Bose–Bose mixture on the trellis lattice at filling 1 + 1

Each site of the infinite trellis lattice (the 3.3.3.4.4 tiling, of ladders joined by zigzag bonds) holds any number of bosons a and b, with n = n_a + n_b. A site has 2 leg bonds, 1 rung bond and 2 zigzag bonds.
H = −Σ_leg K_ij − ½ Σ_rung K_ij − Σ_zigzag K_ij + Σ u_i, with K_ij = a_i†a_j + b_i†b_j + h.c. and u = 10n_a(n_a − 1) + 10n_b(n_b − 1) − 5n_a n_b.
Bound e, the lowest energy per site at mean density ⟨n_a⟩ = 1 and ⟨n_b⟩ = 1.

Bounds and percentage ranges are rounded outwards (lower ends down, upper ends up). Gaps and other percentages come from the printed numbers.

Anderson's bound writes H as a sum of overlapping cluster Hamiltonians h, each at least its lowest level. Single bonds need no chemical potential here. Each h conserves N = Σ n, so small N can be diagonalized (levels at or near the minimum are rounded down, to certified floors). For the tail of large N, h is bounded by a sum of one-site floors, since ±K_ij ≤ n_i + n_j, and minimizing over the composition gives u ≥ (15/4)n² − 10n.
A leg bond has h = −K₁₂ + (2/9)(u₁ + u₂). On |ab, ab⟩, |a², b²⟩, |ab², a⟩, |a²b, b⟩, |a²b², 0⟩ (symmetrized) it is [−20/9, 0, −2, −2, 0; 0, 80/9, −√2, −√2, 0; −2, −√2, 20/9, 0, −√2; −2, −√2, 0, 20/9, −√2; 0, 0, −√2, −√2, 40/9]. For N = 0…6 the lowest levels, with their (N_a, N_b), are 0, −1 (1, 0), −2.631 (1, 1), −2.901 (2, 1), −3.7654 (2, 2), −1.946 (3, 2), −0.703 (3, 3). For whole n the floor is (5/6)n² − (29/9)n ≥ 3n − 104/9 on each end, so h ≥ 3N − 208/9, which is at least −2.1112 from N = 7 on.
A rung bond has 1/2 times the h of a leg bond.
A zigzag bond has the same h as a leg bond.
So e ≥ −3.7654 + 1/2 × (−1.8827) − 3.7654 ≥ −8.473.

Trial states bound e from above. The best Gutzwiller product of one-site states that was found has probabilities P(0), P(1), … ≈ 0.009, 0.120, 0.743, 0.120, 0.008, <0.001, … with |⟨a⟩| = 0.61 and |⟨b⟩| = 0.61. From its unrounded amplitudes, on-site energy −2.141 and hopping −3.306 give e ≤ −5.447. Products of clusters of 2 sites, holding 1/2 of the zigzag bonds, give −5.540. A pair gas starts from n = 2 everywhere, with energy −5. Exciting a bond to the normalized first-order correction to its two sites costs Δ = 20, with matrix element τ = 2√2, √2 and 2√2 on leg, rung and zigzag bonds. Let ψ be the square root of a distribution that excites disjoint bonds with weight y² each, y = 0.13, 0.062 and 0.13. As ψ ≥ 0 and no off-diagonal element of H is positive, other hops can be dropped, and a bond that is excited with probability w adds at most w(Δ − 2τ/y). The monomer–dimer recursion gives w ≥ 0.01504, 0.003382 and 0.01503. With 1, 1/2 and 1 bonds per site that adds at most −0.750, so e ≤ −5.750.

In the table, a cluster's bonds first have equal weights within a class, each with its share of its ends. Then each u, n_a, n_b and bond gets its own weight. The chemical potential is optimized for every entry. Sectors up to the listed N (lower for a row's smaller clusters) are certified one by one, on symmetric states, which hold the lowest level by Perron–Frobenius. Gaps from the reweighted bounds to −5.750 are relative to T = 1.39, the size of the retained hopping energy in the pair gas.
clusters | sites | N ≤ | states in the largest sector | e ≥ (equal) | e ≥ (reweighted) | gap | seconds
bonds | 2, 2, 2 | 18 | 50 | −8.473 | −8.473 | 196% | 2
pairs of adjacent bonds of one class + rung bonds | 3, 3, 2 | 11 | 300 | −7.726 | −7.588 | 132% | 3
triangles + rung bonds | 3, 2 | 11 | 300 | −7.619 | −7.587 | 132% | 2
4-rings + zigzag bonds | 4, 2 | 14 | 3600 | −7.985 | −7.982 | 161% | 6
two triangles on one bond + rung bonds | 4, 2 | 14 | 7200 | −7.251 | −7.218 | 106% | 11

Once averaged over the lattice's symmetries, a state has the same ⟨n⟩, ⟨u⟩ and ⟨K⟩ throughout each class, and reweighting exploits that. The optimum of the equally weighted two triangles on one bond + rung bonds has these uncertified averages:
part | averages | its best share of the class's u or K
α: 2 sites of degree 3 | ⟨n⟩ = 2.00, ⟨u⟩ = −2.44 | 0.67
β: 2 sites of degree 2 | ⟨n⟩ = 2.00, ⟨u⟩ = −2.84 | 0.21
2 zigzag bonds α–β | ⟨K⟩ = 1.86 | 0.50
1 zigzag bond α–α | ⟨K⟩ = 1.92 | 0.50
2 leg bonds α–β | ⟨K⟩ = 2.11 | 1.00
γ: 2 sites of degree 1 | ⟨n⟩ = 2.00, ⟨u⟩ = −2.41 | 0.12
1 rung bond γ–γ | ⟨K⟩ = 2.69 | 1.00
After reweighting, ⟨u⟩ = −2.55 on sites, ⟨K⟩ = 1.84 on zigzag bonds, ⟨K⟩ = 2.17 on leg bonds and ⟨K⟩ = 2.63 on rung bonds. Leaving the weights of n, of u or of the bonds unoptimized gives −7.240, −7.251 or −7.230. With all weights free, also making equivalent sites agree on every P(n) up to n = 5 gives −7.217. Thus −7.217 ≤ e ≤ −5.750, and the Gutzwiller bound is too high by 21% to 128% of T.

With the hopping scaled by s, using reweighted triangles + rung bonds:
s | e ≥ | Gutzwiller e ≤
1/4 | −5.149 | −4.999
1/2 | −5.625 | −4.999
3/4 | −6.447 | −4.999
5/4 | −8.986 | −6.502
3/2 | −10.580 | −7.870
2 | −14.150 | −11.107
As e is concave in s, the true hopping energy at s = 1 is at least (−14.15 + 5.75)/1 = −8.4 and at most (−5.75 + 5.149)/0.75 < −0.801.